Testing second-order perturbation theory for a cosine potential between two walls

(a) A particle on 0 < θ < π, with ψ = 0 at both ends, has H = −d²/dθ² + V with V = (1/2) cos θ − 4 cos 2θ (ħ²/2m = 1). E₀ is its lowest energy. Let C be the energy through second order in P = V. First order is too high and the second-order term is negative, which suggests E₀ ≥ C. Prove or refute this.
(b) As in (a), with V = cos θ − 4 cos 2θ.

Bounds are rounded outwards (lower ones down, upper ones up), and in the proof C is rounded towards E₀. Gaps and percentages come from the rounded numbers as printed.

(a) Writing ψ = f(θ) sin θ turns H into −∇² + V on f, where ∇²f = f″ + 2f′ cot θ, with weight sin²θ, and V gains the constant 1. With c = cos θ ∈ [−1, 1] and the constant 1 included, V = −8c² + c/2 + 5.

Without P = −8c² + c/2 + 4 the state is φ = 1, at energy 1. Averaging over the normalized measure, ⟨cⁿ⁺²⟩/⟨cⁿ⟩ = (n + 1)/(n + 4) and odd moments vanish, so ⟨c²⟩ = 1/4 and ⟨c⁴⟩ = 1/8. Then the first order is ⟨−8c² + c/2 + 4⟩ = −2 + 4 = 2. The correction gφ solves −∇²g = 8c² − c/2 − 2, and matching powers gives g = c² − c/6. The second order is
  ⟨g(P − 2)⟩ = ⟨−8c⁴ + 11c³/6 + 23c²/12 − c/3⟩ = −1 + 23/48 = −25/48
so C = 1 + 2 − 25/48 = 119/48 > 2.479.

Take f = 1 − c + 2c², so that f′ = (1 − 4c) sin θ. Averaging over the normalized measure, ⟨cⁿ⁺²⟩/⟨cⁿ⟩ = (n + 1)/(n + 4) and odd moments vanish, so ⟨c²⟩ = 1/4, ⟨c⁴⟩ = 1/8 and ⟨c⁶⟩ = 5/64. Then
  norm = ⟨4c⁴ − 4c³ + 5c² − 2c + 1⟩ = 1/2 + 5/4 + 1 = 11/4
  kinetic = ⟨−16c⁴ + 8c³ + 15c² − 8c + 1⟩ = −2 + 15/4 + 1 = 11/4
  potential = ⟨−32c⁶ + 34c⁵ − 22c⁴ − 3c³/2 + 16c² − 19c/2 + 5⟩ = −5/2 − 11/4 + 4 + 5 = 15/4
and E₀ ≤ (11/4 + 15/4)/(11/4) = 26/11 < 2.364. That is less than C, so the claim is false.

A valid lower bound. For real W(θ), integrating ‖f′ + Wf‖² by parts gives H = A†A + U, with A = d/dθ + W and U = V + div W − W², where div W = W′ + 2W cot θ. As A†A ≥ 0, E₀ ≥ inf U, and a number lies under U if the difference can be written with no negative term. With W = ac sin θ, U = a²c⁴ + (−a² + 4a − 8)c² + c/2 + 5 − a, and inf U is largest near a = 2.07. For W = 2c sin θ,
  div W = 8c² − 2 and W² = 4c² − 4c⁴
  U = 4c⁴ − 4c² + c/2 + 3
  U − 13/8 = 4c⁴ − 4c² + c/2 + 11/8 = 4(c² − 11/20)² + (2/5)(c + 5/8)² + 7/800 ≥ 0
so E₀ ≥ 13/8 = 1.625.

So 1.625 ≤ E₀ ≤ 2.364, a gap of 11% of the zero-point energy (6.80). Numerically (uncertified) E₀ ≈ 2.3032. On the same scale the lower bound misses it by 10%, and the upper by 0.89%. C ≈ 2.4792 lies above the numerical E₀ by 2.6% of that scale.

(b) With c = cos θ ∈ [−1, 1] and the constant 1 included, V = −8c² + c + 5.

Without P = −8c² + c + 4 the state is φ = 1, at energy 1. Averaging over the normalized measure, ⟨cⁿ⁺²⟩/⟨cⁿ⟩ = (n + 1)/(n + 4) and odd moments vanish, so ⟨c²⟩ = 1/4 and ⟨c⁴⟩ = 1/8. Then the first order is ⟨−8c² + c + 4⟩ = −2 + 4 = 2. The correction gφ solves −∇²g = 8c² − c − 2, and matching powers gives g = c² − c/3. The second order is
  ⟨g(P − 2)⟩ = ⟨−8c⁴ + 11c³/3 + 5c²/3 − 2c/3⟩ = −1 + 5/12 = −7/12
so C = 1 + 2 − 7/12 = 29/12 > 2.416.

Take f = 1 − c + 2c², so that f′ = (1 − 4c) sin θ. Averaging over the normalized measure, ⟨cⁿ⁺²⟩/⟨cⁿ⟩ = (n + 1)/(n + 4) and odd moments vanish, so ⟨c²⟩ = 1/4, ⟨c⁴⟩ = 1/8 and ⟨c⁶⟩ = 5/64. Then
  norm = ⟨4c⁴ − 4c³ + 5c² − 2c + 1⟩ = 1/2 + 5/4 + 1 = 11/4
  kinetic = ⟨−16c⁴ + 8c³ + 15c² − 8c + 1⟩ = −2 + 15/4 + 1 = 11/4
  potential = ⟨−32c⁶ + 36c⁵ − 24c⁴ + c³ + 15c² − 9c + 5⟩ = −5/2 − 3 + 15/4 + 5 = 13/4
and E₀ ≤ (11/4 + 13/4)/(11/4) = 24/11 < 2.182. That is less than C, so the claim is false.

A valid lower bound. With W = (kc² + bc + a) sin θ, U = k²c⁶ + 2bkc⁵ + (2ak + b² − k²)c⁴ + (2ab − 2bk + 5k)c³ + (a² − 2ak − b² + 4b − 8)c² + (−2ab + 3a − 2k + 1)c − a² − b + 5, and inf U is largest near a = −0.649, b = 2.03 and k = 0.669. For W = (7c²/10 + 21c/10 − 3/5) sin θ,
  div W = 7c³/2 + 42c²/5 − 16c/5 − 21/10 and W² = −49c⁶/100 − 147c⁵/50 − 77c⁴/25 + 273c³/50 + 321c²/100 − 63c/25 + 9/25
  U = 49c⁶/100 + 147c⁵/50 + 77c⁴/25 − 49c³/25 − 281c²/100 + 8c/25 + 127/50
  U − 19/10 = (c + 3/4)²[(c − 5/8)²[(c + 1)(49c/100 + 931/400) + 3199/6400] + (12457/409600 − 77c/6400)] + (169/25600)(c − 1/2)² ≥ 0
so E₀ ≥ 19/10 = 1.9.

So 1.900 ≤ E₀ ≤ 2.182, a gap of 4.0% of the zero-point energy (7.11). Numerically (uncertified) E₀ ≈ 2.1099. On the same scale the lower bound misses it by 3.0%, and the upper by 1.0%. C ≈ 2.4167 lies above the numerical E₀ by 4.3% of that scale.